Barta bounds for the 4dδ level of OH⁸⁺ at R = 2

An electron in ℝ³ has H = −½Δ − 8/r_A − 1/r_B in atomic units, with A and B fixed 2 apart. With ξ = (r_A+r_B)/2 and η = (r_B−r_A)/2, 4dδ is ρ²e^(2iφ)f(ξ)g(η), in cylindrical ρ and φ, where f has one node and g has no node. We enclose its energy E without any integral.

Bounds are rounded outwards (lower ones down, upper ones up). Gaps come from the printed bounds.

For E = −(1/2)p², 2r_Ar_B(H−E) acts on fg as the sum of
X = −(ξ²−1)∂² − 6ξ∂ + p²(ξ²−1) − 18ξ and Y = −(1−η²)∂² + 6η∂ + p²(1−η²) − 14η.
X's second eigenvalue α and Y's lowest β grow with p and cancel at 4dδ, so α + β ≥ 0 at some p proves E ≥ −(1/2)p². Barta's inequality, applied between the nodes, keeps them within the ranges of Xf/f and Yg/g for trial functions with the right numbers of nodes. These ratios have poles unless Xf and Yg vanish at the nodes.

From below, take p = 2.155, t = (ξ−1)/(ξ+1) in [0,1), and f = (ξ+1)^(1.18) e^(−2.155ξ)h(t). Then Xf/f has the term (4.31×4.18 − 18)ξ ≥ 0.0158, and the rest is −8.6258 − 3.7524t − [t(1−t)²h″ + (3 − 8.26t − 3.36t²)h′]/h. Put h = (t−0.322)exp(∫v dt) with v ≈ 0.0274, which makes Xf vanish at 0.322. That makes the rest
0.6089 − 0.0754t + 0.0387t² − 0.0007t³,
which runs from 0.6089 at t = 0 to 0.5715 at 1. Adding the ξ term's 0.0158, α ≥ 0.587.
Put g = exp(∫v dη) with v = 2.25. Then Yg/g = 4.6440 − 14η − 4.6440η² − (1−η²)(5.0625) + 6η(2.25)
= −0.4185 − 0.5η + 0.4185η²,
whose turning and end values are 0.5000 at η = −1, −0.5678 at 0.60 and −0.5000 at 1. So β ≥ −0.568, α + β ≥ 0.019, and E ≥ −(1/2)(2.155)² ≥ −2.3221. Here and below, coefficients are shown rounded, but each step and value uses the exact ones.

From above, take p = 2.1, and f = (ξ+1)^(1.28) e^(−2.1ξ)h(t). Then Xf/f has the term (4.2×4.28 − 18)ξ ≤ −0.024, and the rest is −9.216 − 4.198t − [t(1−t)²h″ + (3 − 7.84t − 3.56t²)h′]/h. Put h = (t−0.334)exp(∫v dt) with v ≈ 0.053, which makes Xf vanish at 0.334. That makes the rest
−0.393 − 0.049t + 0.088t² − 0.003t³,
whose turning and end values are −0.393 at t = 0, −0.400 at 0.28 and −0.357 at 1. Adding the ξ term's −0.024, α ≤ −0.38.
Put g = exp(∫v dη) with v = 2.33. Then Yg/g = 4.41 − 14η − 4.41η² − (1−η²)(5.429) + 6η(2.33)
= −1.019 − 0.02η + 1.019η²,
whose turning and end values are 0.020 at η = −1, −1.019 at 0.01 and −0.020 at 1. So β ≤ 0.02, α + β ≤ −0.36, and E ≤ −(1/2)(2.1)² ≤ −2.20.

At p = 2.155, α's floor 0.587 becomes −2.63 with the node 0.322 at 0.312 and −0.72 with the node 0.322 at 0.332. At p = 2.155, β's floor −0.568 becomes −14.00 without the coefficient 2.25. Without (ξ+1)^(1.18), Xf/f would fall like −5.07ξ and give no bound.

Tuning p, the nodes and the polynomials in the two exponents, of the listed degrees in t and η, gives these bounds on E. It starts from a fit to the finite-difference results below. The slack is how far the floors lie under α and β at the true p.
degrees | lower | upper | gap/(−E) | slack under α, β | time
1, 0 | −4.41 | −1.16 | 140% | 0.001, 13 | 80 ms
1, 1 | −2.317 | −2.251 | 2.9% | 0.001, 0.03 | 60 ms
2, 2 | −2.3141 | −2.3095 | 0.20% | 5×10⁻⁵, 0.007 | 90 ms
2, 3 | −2.31343 | −2.31263 | 0.035% | 5×10⁻⁵, 0.0008 | 80 ms
3, 4 | −2.313355 | −2.313266 | 0.0038% | <10⁻⁶, 0.0002 | 90 ms
4, 6 | −2.3133364 | −2.3133337 | 0.00012% | <10⁻⁶, 7×10⁻⁶ | 0.2 s

Finite differences, uncertified, give E ≈ −2.31334 and α = −β ≈ 0.5467, with f vanishing at t ≈ 0.323. At degree 1, the best Yg/g touches its floor at 0.54 (weight 1.00), the weights being the Lagrange multipliers of the search for the highest floor. As a distribution these have ⟨η⟩ = 0.54 and ⟨η²⟩ = 0.29, against the true 0.51 and 0.33.